Weighted clusters for a compass–Heisenberg-type model on the body-centred tetragonal lattice, K = (−1, −1), J = −0.2

Spins 1/2 with Pauli matrices σ = (X, Y, Z) sit on the infinite body-centred tetragonal lattice (square layers, each over the squares' centres of the last). Its 3D cell has two sites (A1, A2), and A1(1,0,0) is A1 shifted by (1,0,0) cells. Each cell's twelve bonds form two symmetry classes:
class 1, K₁ = −1: x-bonds A1–A1(1,0,0), A1–A1(0,0,1), A2–A2(1,0,0), A2–A2(0,0,1) (in a layer, making sheets)
class 2, K₂ = −1: y-bonds A1–A2, A1–A2(1,−1,0), A1–A2(1,0,−1), A1–A2(0,−1,−1); z-bonds A1–A2(1,0,0), A1–A2(0,−1,0), A1–A2(0,0,−1), A1–A2(1,−1,−1) (between layers, making a connected net)
H = Σ K σᵞᵢσᵞⱼ + J Σ σᵢ·σⱼ counts each bond once, with J = −0.2. Here γ is the bond's own axis. Bound the ground-state energy per site, e.

Bounds are rounded outwards (lower ones down, upper ones up). Unless stated otherwise, gaps and percentages come from the printed numbers.

Let k₁, k₂ be the means of ⟨σᵞσᵞ⟩ over each class and c₁, c₂ those of ⟨σ·σ⟩ over each class. Then e = −2k₁ − 4k₂ − 0.4 c₁ − 0.8 c₂. A symmetry that permutes the bonds' axes permutes X, Y and Z with them, by a rotation that includes time reversal if the permutation is odd. One bond is diagonal in Bell states, with levels 1.6, 0.8, −1.2, −1.2. Term by term, e ≥ −6 × 1.2 = −7.2000.

Any state bounds e from above. These repeat a unit along the given cell vectors, perhaps with commuting or disjoint gates on top, so that interval arithmetic can evaluate them on the infinite lattice.
optimized unit | repeated by | e ≤
two unentangled spins | (1,0,0) (0,1,0) (0,0,1) | −3.2 + 10⁻⁶
two spins with 12 commuting gates exp(−iθSᶻSᶻ), one a bond, in local axes | (1,0,0) (0,1,0) (0,0,1) | −3.3490
one 16-site cluster | (2,1,0) (1,−1,1) (0,1,2) | −3.2783
one 16-site cluster joined by four 4-site gates | (2,1,0) (1,−1,1) (0,1,2) | −3.3161

For Anderson's cluster bound, spread one cell's total couplings, −4 for k₁, −8 for k₂, −0.8 for c₁ and −1.6 for c₂, over the matching terms in a cluster, to make an operator W. Averaged over its symmetry copies, ⟨W⟩ = 2e in the ground state, so e ≥ λ/2 for its lowest eigenvalue λ. The weights can be tuned, and other terms added with weights that cancel over equivalent places, since neither changes that average. These are six of 50 clusters tried with tuned weights, each the best trade-off of bound and simplicity in its size range, except V, picked as a weaker contrast:
I, a class-2 square with one of its 26 neighbours: A1, A2, A1(0,1,0), A2(1,0,−1), A2(0,0,−1)
II, a triangle with four of its 22 neighbours: A1, A2, A2(0,0,−1), A1(−1,0,0), A1(1,0,0), A2(1,0,0), A2(1,0,−1)
III, a tetrahedron with five of its 24 neighbours: A1, A2, A1(−1,0,0), A2(0,0,−1), A1(−1,1,0), A2(−1,0,0), A2(−1,0,−1), A1(−1,0,1), A1(−1,0,−1)
IV, a triangle with eight of its 22 neighbours: A1, A2, A2(0,0,−1), A1(−1,0,0), A1(0,1,0), A1(−1,1,0), A2(1,0,0), A2(1,0,−1), A1(1,0,0), A1(0,0,1), A1(0,0,−1)
V, A1 with eight of its twelve neighbours and two further sites: A1, A2, A2(1,0,0), A2(0,−1,0), A2(0,0,−1), A2(1,−1,0), A2(1,0,−1), A2(0,−1,−1), A2(1,−1,−1), A1(0,1,0), A1(0,−1,0)
VI, a class-1 square with ten of its 26 neighbours: A1, A1(1,0,0), A1(1,0,1), A1(0,0,1), A2(1,0,0), A2(1,−1,0), A2, A2(0,−1,0), A2(2,0,0), A2(1,0,1), A2(1,0,−1), A2(2,−1,0), A2(1,−1,1), A2(1,−1,−1)

The table has certified lower bounds on e, with the number of free weights in brackets. The gap is from a row's best bound to the best trial state's energy, relative to that energy's magnitude, 3.3490.
cluster | sites | bonds by class | equal weights | tuned weights | added pair terms | added four-site terms | gap | seconds
I | 5 | 2+6 | −3.9983 | −3.9052 (2) | −3.9037 (4) | −3.8997 (7) | 16% | 0.1
II | 7 | 6+8 | −3.8004 | −3.7101 (6) | −3.6770 (11) | −3.6482 (31) | 8.9% | 0.4
III | 9 | 7+14 | −3.7041 | −3.5971 (20) | −3.5619 (51) | not run | 6.4% | 3
IV | 11 | 9+18 | −3.6022 | −3.5178 (28) | −3.4971 (83) | not run | 4.4% | 39
V | 11 | 8+16 | −3.8077 | −3.7909 (2) | −3.7327 (8) | −3.7213 (42) | 11% | 6
VI | 14 | 12+24 | −3.5529 | −3.4583 (4) | −3.4506 (12) | not run | 3.0% | 23
On VI, tuned weights close 46% of the gap from −3.5529 and added pair terms 3.8%. The 9 sites of III beat the 11 of V by 0.1594.

Number the sites of II from 1 to 7. Each row's terms share its weight evenly.
for | terms | equal weight | mean in a ground state of that W | tuned weight
k₁ | 1–4, 1–5 | −4/3 | 0.719 | −2.05
k₁ | 2–3, 6–7 | −4/3 | 0.763 | −0.39
k₁ | 2–6, 3–7 | −4/3 | 0.746 | −1.56
k₂ | 1–2, 1–3, 1–6, 1–7 | −4 | 0.294 | −4.74
k₂ | 2–4, 3–4, 5–6, 5–7 | −4 | 0.375 | −3.26
c₁ | 1–4, 1–5 | −4/15 | 0.640 | −1.01
c₁ | 2–3, 6–7 | −4/15 | 0.658 | −0.45
c₁ | 2–6, 3–7 | −4/15 | 0.754 | 0.66
c₂ | 1–2, 1–3, 1–6, 1–7 | −0.8 | 0.860 | −2.35
c₂ | 2–4, 3–4, 5–6, 5–7 | −0.8 | 0.902 | 0.75
Equal weights let k₂ be 0.294 on 1–2 but 0.375 on the equivalent 2–4. Tuning gives these two terms the weights −1.2 and −0.82, and both means become 0.379 in a mixture of the tuned W's lowest states. With these rounded weights, interval Cholesky factorization proves W ≥ −7.4202, so e ≥ −3.7101.

That optimum still tells apart operators that the lattice makes equivalent. Added terms equalize the sets (a) and (b) in turn, each the best of up to four tried, using two of the five further free weights.
set | added terms | mean just before its turn | weight
(a) | Y₂Y₇, Z₃Z₆ | 0.366 | 0.4
(a) | Y₃Y₆, Z₂Z₇ | −0.070 | −0.4
(b) | X₁X₂, X₁X₃, X₁X₆, X₁X₇ | 0.096 | 0.3
(b) | X₂X₄, X₃X₄, X₅X₆, X₅X₇ | 0.052 | −0.3
The ten earlier weights are now −2.4, −0.2, −1.4, −5.5, −2.5, −1.3, −0.7, 1.2, −2.8, 1.2. With this rounding, W ≥ −7.3574, so e ≥ −3.6787, a gain of 0.0314. With unrounded weights, the two steps bring 87% and 13% of the gain. The table's −3.6770 comes from a separate certificate, with all eleven free weights tuned to seven decimals.

The best lower bound is the table's entry for VI with added pair terms, whose certificate isn't printed. So −3.4506 ≤ e ≤ −3.3490, which is 0.1490 to 0.2506 below the unentangled state's −3.2.
uncertified mean | optimum of cluster VI | best trial state | difference × coefficient in e
k₁ | 0.2196 | 0.0733 | 0.2926
k₂ | 0.4818 | 0.5148 | −0.1320
c₁ | 0.9411 | 0.9615 | −0.0082
c₂ | 0.8849 | 0.9482 | −0.0506
The last column adds up to 0.1018, which differs from cluster VI's gap of 0.1016 owing to rounding.

Retuning cluster IV, without added terms, at other values of J gives these bounds, beside its uncertified means:
J | e ≥ | k₁ | k₂ | c₁ | c₂
−0.8 | −6.9353 | 0.39 | 0.36 | 0.98 | 0.98
−0.6 | −5.7667 | 0.39 | 0.37 | 0.97 | 0.97
−0.4 | −4.6178 | 0.39 | 0.39 | 0.95 | 0.94
0 | −2.6408 | 0.49 | 0.41 | 0.49 | 0.41
0.2 | −2.5458 | 0.39 | 0.40 | −0.15 | −0.13
0.6 | −3.2111 | 0.41 | 0.27 | −0.18 | −0.46
Used as a trial state at another J, the original ground state has energy e + (2c₁ + 4c₂)(J + 0.2), which can't be below that row's bound. Since e ≤ −3.3490, J = 0 gives 2c₁ + 4c₂ ≥ (−2.6408 + 3.3490)/0.2 ≥ 3.541 and J = −0.8 gives 2c₁ + 4c₂ ≤ (−6.9353 + 3.3490)/(−0.6) ≤ 5.978.